Quantum free energy of scalar vibrations on a two-dimensional net with coordination 5 and 6 at T = 1/4

The infinite net has sites A, B and C in each cell (r₁,r₂). The bonds are A–A(0,1), A–B(−1,−1), A–B(−1,1), A–C, A–C(0,−1), B–C, B–C(0,−1), B–C(0,1) and their translates, where a bare letter means cell 0. Each site has one displacement u, with mass 1 on A, C and 2 on B and a pinning energy (1/2)u². Bonds have energy ½κ(u − u′)², with κ = 1 on every bond. With ħ and Boltzmann's constant 1, bound W, the excess of the quantum over the classical free energy per mode.

Bounds are rounded outwards (lower ones down, upper ones up), and the gaps between them come from the printed numbers.

W is the mean of g = T ln(sinh y/y), y = 2√x, over the eigenvalues x = ω² of D, the matrix of force constants with each row divided by the mass of its site. As a sum of T ln(1 + x/ν²) over Matsubara frequencies ν, g(x) has derivatives of alternating sign. The absolute entries of D map the site weights (3, 1, 2) to (33, 9, 21), at most 11 times as much, so x ≤ 11, and pinning gives x ≥ 1/2.

Site A has two springs to mass 2 and four springs to mass 1, so Dᵢᵢ = 7 and (D²)ᵢᵢ = 7² + 2×1/2 + 4×1 = 54.
Site B has five springs to mass 1, so Dᵢᵢ = 3 and (D²)ᵢᵢ = 3² + 5×1/2 = 23/2.
Site C has three springs to mass 2 and two springs to mass 1, so Dᵢᵢ = 6 and (D²)ᵢᵢ = 6² + 3×1/2 + 2×1 = 79/2.

For k = 0, 1, …, the moments mₖ = ⟨xᵏ⟩ begin 1, 16/3, 35, 1541/6, 4007/2, 194429/12, 134078, 27049073/24. The means of (11 − x)xᵏ begin 17/3, 71/3, 769/6, 2465/3, 70033/12, 529783/12. Those of (x − 1/2)xᵏ begin 29/6, 97/3, 718/3, 22501/12, 45602/3, 3023443/24, and with both factors 125/6, 349/3, 9091/12, 21701/4.

A Gauss, Radau or Lobatto rule replaces the spectrum by a few weighted nodes with the same moments up to order K, fixing none, one or both ends of x's range as nodes. The others are the roots of a polynomial that is orthogonal under the weight which vanishes at those ends. The rule integrates a Hermite interpolant of g, whose remainder has one sign, so rules with a node at 1/2 give lower bounds and the others upper bounds.
K = 1: Lobatto gives (34/63) g(1/2) + (29/63) g(11) ≈ 0.042 + 0.466, so W ≥ 0.508.
   Gauss gives g(16/3), so W ≤ 0.599.
K = 2: Radau gives (236/1077) g(1/2) + (841/1077) g(194/29) ≈ 0.0172 + 0.5537, so W ≥ 0.570.
   Radau gives (289/348) g(71/17) + (59/348) g(11) ≈ 0.412 + 0.172, so W ≤ 0.584.
K = 3: Lobatto gives 0.1494 g(1/2) + 0.75661 g(698/125) + 0.09397 g(11) ≈ 0.01171 + 0.46906 + 0.09510, so W ≥ 0.5758.
   Gauss, from the roots of 118x² − 1263x + 2606, gives 0.5036 g(2.791) + 0.4964 g(7.912) ≈ 0.1814 + 0.3978, so W ≤ 0.5792.
K = 4: Radau, from the roots of 2672x² − 31787x + 80334, gives 0.06640 g(1/2) + 0.521680 g(3.64262) + 0.411918 g(8.25372) ≈ 0.005205 + 0.232669 + 0.340267, so W ≥ 0.57814.
   Radau, from the roots of 1994x² − 19474x + 36233, gives 0.43228 g(2.5011) + 0.5335675 g(7.265194) + 0.034153 g(11) ≈ 0.142277 + 0.401902 + 0.034563, so W ≤ 0.57875.
K = 5: Lobatto, from the roots of 323934x² − 3584714x + 8237507, gives 0.0490120 g(1/2) + 0.477171 g(3.25592) + 0.456713 g(7.81027) + 0.0171044 g(11) ≈ 0.00384 + 0.19463 + 0.36256 + 0.01731, so W ≥ 0.57834.
   Gauss, from the roots of 38910x³ − 609268x² + 2759823x − 3388061, gives 0.28445 g(1.9927) + 0.39325 g(5.1034) + 0.3223 g(8.562) ≈ 0.07742 + 0.22777 + 0.27333, so W ≤ 0.57852.

Gaps are relative to the last row's midpoint, W ≈ 0.578, and K = 9 is skipped.
K | W ≥ | W ≤ | gap/W
6 | 0.578460 | 0.578498 | 0.0066%
7 | 0.578470 | 0.578483 | 0.0022%
8 | 0.5784762 | 0.5784798 | 0.00062%
10 | 0.57847810 | 0.57847832 | 3.8×10⁻⁵%
These rules and 20 exact moments took 0.08 s. The Wigner–Kirkwood series begins 8/9 − 7/9 + 12328/8505 − 16028/4725 ≈ −1.832, with growing terms from the second on. At K = 8, knowing only x ≤ 22 gives W ≤ 0.5784811, and having no ceiling W ≤ 0.5784825, which multiply the gap by 1.4 and 1.8. A floor of 0 in place of 1/2 gives W ≥ 0.5784748, which multiplies it by 1.4.

Doubling the mass of every A changes the moments to 1, 25/6, 85/4, 2947/24, 36631/48, …, and K = 10 then gives 0.48052616 ≤ W′ ≤ 0.48052626. The reduced isotopic partition-function ratio r per A has ln r = 3(W − W′)/T, so 1.1754220 ≤ ln r ≤ 1.1754260, where Bigeleisen and Mayer's first-order formula gives 2.33.